Boundary terms in a cluster bound for the Hubbard model of poly(3,4-thienylene 2,5-furylene)

An infinite chain of C8H4OS units is modelled by one π orbital on each of the sites A, B, C, D, F, G, L, M (carbon); E (sulfur); O (two-coordinate oxygen). Each cell's bonds, with the far end's cell offset in brackets, are of seven types:
  α: A–B, C–D, with t = 2.6
  β: F–G, L–M, with t = 2.6
  γ: B–C, with t = 2.2
  δ: C–F, M–B(1), with t = 2.2
  ζ: G–L, with t = 2.2
  θ: F–O, M–O, with t = 1.8
  ι: A–E, D–E, with t = 1.7
Coordination numbers are 2 for A, D, E, G, L and O, and 3 for B, C, F and M.

  H = −Σ_bonds t T_ij + Σ_sites [(U/2) q_i² + ε q_i],

with T_ij = Σ_σ (c†_iσ c_jσ + h.c.) and q_i = n_i − Z_i. Here U = 4; ε = 0, Z = 1 on A, B, C, D, F, G, L and M; ε = 0, Z = 2 on E; ε = −2, Z = 2 on O. Energies are in eV. There are n = 6/5 electrons per site, or 12 per cell, and e is the ground-state energy per site.

Take the clusters I = C0 F0 G0 L0 O0 and II = A0 B0 C0 D0 E0, with sites numbered 1 to 5 in that order. Sites are named by position, so B1 is site B of cell 1. Which equalities between the means of equivalent operators raise their lower bound on e most, starting from equal weights?

Bounds are rounded outwards (lower ones down, upper ones up). Gaps and percentages come from the printed numbers.

Averaging a ground state over the lattice's symmetries keeps its energy and gives equivalent terms equal means. The equivalent sites are A ~ D, B ~ C, F ~ M and G ~ L. So if a cluster operator h has the same total coefficient, for each type of term, as one cell of H − μ Σ q_i, then 10e = ⟨h⟩, which is at least the lowest level λ of h over all sectors of particle number and Sᶻ. Each bound has its own best μ, and a cluster's means refer to a mixture of the lowest states of h with the right density. Cluster I has the bonds β 23, δ 12, ζ 34, θ 25. Cluster II has the bonds α 12 34, γ 23, ι 15 45. Equal weights on all their symmetric copies give
  h on I = −5.2 T_23 − 4.4 T_12 − 2.2 T_34 − 3.6 T_25 + 2(q_1² + q_3² + q_4² + q_5²) + 4 q_2² − 2 q_5 − μ[(q_1 + q_3 + q_4 + q_5) + 2 q_2],
  h on II = −2.6(T_12 + T_34) − 2.2 T_23 − 1.7(T_15 + T_45) + 2(q_1² + q_4² + q_5²) + (q_2² + q_3²) − μ[(q_1 + q_4 + q_5) + 0.5(q_2 + q_3)],
and, adding the two λ, e ≥ −2.3955 at μ ≈ 1.21. The largest sector has 100 states. Some of the means that should agree are (uncertified)
  q_1² in I 0.346, q_2² in II 0.422;
  q_3² in I 0.390, q_4² in I 0.283.

Upper bounds come from trial states. Uncorrelated sites, filled at random so as to minimize just the on-site terms, have energy 0. A Hartree–Fock state with no appreciable local spins and about equal densities on equivalent sites gives e ≤ −1.9373. Matrix-product states of bond dimension 16, 40 and 100 give e ≤ −2.0244, −2.0307 and −2.0310. A gap is the distance from a lower bound to −2.0310, relative to the energy 2.0310 gained over the uncorrelated sites.

If operators O₁ and O₂ are equivalent in the lattice, a multiple of O₁ − O₂ may be added to h, and the best one forces ⟨O₁⟩ = ⟨O₂⟩. Below, operators are averaged over the permutations generated by (1 4)(2 3) in II. We write X_ij = Σ_σ (c†_iσ c_jσ + h.c.)(n_i,−σ − ½) and Y_ij = Σ_σ (c†_iσ c_jσ + h.c.)(n_i,−σ − n_j,−σ)². For the five types of operator whose means disagree most, among simple ones on up to three orbitals, imposing just the most violated relation gives
  T_45 in I − T_35 in I, with mean 0.174: e ≥ −2.3939;
  Y_45 in I − Y_35 in I, with mean 0.123: e ≥ −2.3922;
  q_3² in I − q_4² in I, with mean 0.107: e ≥ −2.3840;
  q_2² in II − q_1² in I, with mean 0.076: e ≥ −2.3910;
  X_54 in I − X_53 in I, with mean 0.075: e ≥ −2.3942.
Each step below makes such trials and keeps the best, reoptimizing all coefficients. An arrow is a translation, and ~ another symmetry.
step | O₁ | O₂ | their sites | ⟨O₁⟩, ⟨O₂⟩ before | both after | lower bound | its rise as a share of the starting gap
1 | q_3² in I | q_4² in I | G0 ~ L0 | 0.390, 0.283 | 0.375 | −2.3840 | 3.2%
2 | q_2² in II | q_1² in I | B0 ~ C0 | 0.422, 0.377 | 0.407 | −2.3823 | 0.5%
3 | Y_45 in I | Y_35 in I | L0 O0 ~ G0 O0 | −0.071, −0.141 | −0.109 | −2.3814 | 0.2%
4 | q_1 in I | q_2 in II | C0 ~ B0 | 0.081, 0.042 | 0.051 | −2.3809 | 0.1%
5 | X_43 in I | X_34 in I | L0 G0 ~ G0 L0 | 0.015, −0.004 | 0.004 | −2.3808 | 0.03%
6 | X_53 in I | X_54 in I | O0 G0 ~ O0 L0 | −0.089, −0.093 | −0.091 | −2.3808 | 0%

At step 2 the largest mismatch, 0.131 between T_45 in I and T_35 in I, would have gained 0.0008, against 0.0017 for the one kept. Steps 3, 5 and 6 bring in operators that h did not contain. Rounded to three decimals, the final certificate, at μ = 1.268, adds to h
  1.769(q_3² in I − q_4² in I) + 0.693(q_2² in II − q_1² in I) + 0.408(Y_45 in I − Y_35 in I) + 0.265(q_1 in I − q_2 in II) + 0.034(X_43 in I − X_34 in I) + 0.075(X_53 in I − X_54 in I).
With 0, 1, 2, … electrons the lowest levels are about 29.92, 15.86, 3.49, −3.39, −8.56, −11.50, −13.837, −13.55, −12.62, −5.82, 3.23 on I; 21.30, 12.56, 5.03, 0.28, −3.77, −7.20, −9.971, −8.33, −5.85, −1.93, 2.62 on II. The proved minima give e ≥ [−13.8371 − 9.9708]/10 ≥ −2.3808.

Optimizing the weights of H's terms imposes 4 relations and gives −2.3822. Whole families, with S_i the spin at i, P_ij = c†_i↑ c†_i↓ c_j↓ c_j↑ + h.c., S_ij = ½ c†_i σ c_j + h.c. (σ being the Pauli matrices) and R_kij = c†_k↑ c†_k↓ (c_i↓ c_j↑ + c_j↓ c_i↑) + h.c., add to that:
family | more relations | lower bound | share of that gap closed
+ Y_ij | 1 | −2.3809 | 0.4%
+ T_ij | 1 | −2.3811 | 0.3%
+ S_k·S_ij | 1 | −2.3811 | 0.3%
+ X_ij | 3 | −2.3811 | 0.3%
+ R_kij | 1 | −2.3814 | 0.2%
+ S_i·S_j | 1 | −2.3815 | 0.2%
+ q_k² T_ij | 1 | −2.3815 | 0.2%
+ q_k T_ij | 1 | −2.3816 | 0.2%
+ P_ij | 1 | −2.3819 | 0.1%
+ the families on up to two orbitals together | 12 | −2.3808 | 0.4%
+ the families on up to three orbitals together | 18 | −2.3808 | 0.4%
The first eight families' largest mismatches at the optimized weights are Y_45 in I −0.065 against Y_35 in I −0.142; T_45 in I −0.126 against T_35 in I −0.267; S_3·S_45 in I 0.100 against S_4·S_35 in I 0.047; X_54 in I −0.060 against X_53 in I −0.121; R_435 in I −0.036 against R_345 in I −0.081; S_4·S_5 in I 0.002 against S_3·S_5 in I −0.008; q_3² T_45 in I −0.054 against q_4² T_35 in I −0.105; q_3 T_45 in I 0.080 against q_4 T_35 in I 0.036.
The families q_k² S_i·S_j, q_i q_j², q_i² q_j², q_i q_j and q_k S_i·S_j, with seven relations in all, gain next to nothing alone and have no row. The last row took <0.1 s from a warm start, and the six chosen relations reach 100% of its gain over their starting point.

The gap 0.3498 of the best bound splits among the terms of H by the difference of their uncertified means:
term | coefficient per site | mean in the bound | in the best trial state | part of the gap
q_i² on E | 0.2 | 0.2750 | 0.3018 | 0.005
q_i² on F and M | 0.4 | 0.4165 | 0.3881 | −0.011
q_i² on O | 0.2 | 0.1167 | 0.1695 | 0.011
q_i on O | −0.2 | −0.1127 | −0.1614 | 0.010
T_ij on α bonds | −0.52 | 1.6085 | 1.4995 | 0.057
T_ij on β bonds | −0.52 | 1.1170 | 1.5201 | −0.210
T_ij on γ bonds | −0.22 | 0.9745 | 0.8352 | 0.031
T_ij on δ bonds | −0.44 | 1.4792 | 0.7014 | 0.342
T_ij on ζ bonds | −0.22 | 1.5545 | 0.9532 | 0.132
T_ij on θ bonds | −0.36 | 0.6153 | 0.6309 | −0.006
T_ij on ι bonds | −0.34 | 0.7962 | 0.8224 | −0.009
Three smaller terms, not listed, make up −0.002.

Result: −2.3808 ≤ e ≤ −2.0310 eV, a gap of 17%. The lower bound comes from step 6, as worked above. The best mean-field energy found, −1.9373, is too high by 0.0937 to 0.4435.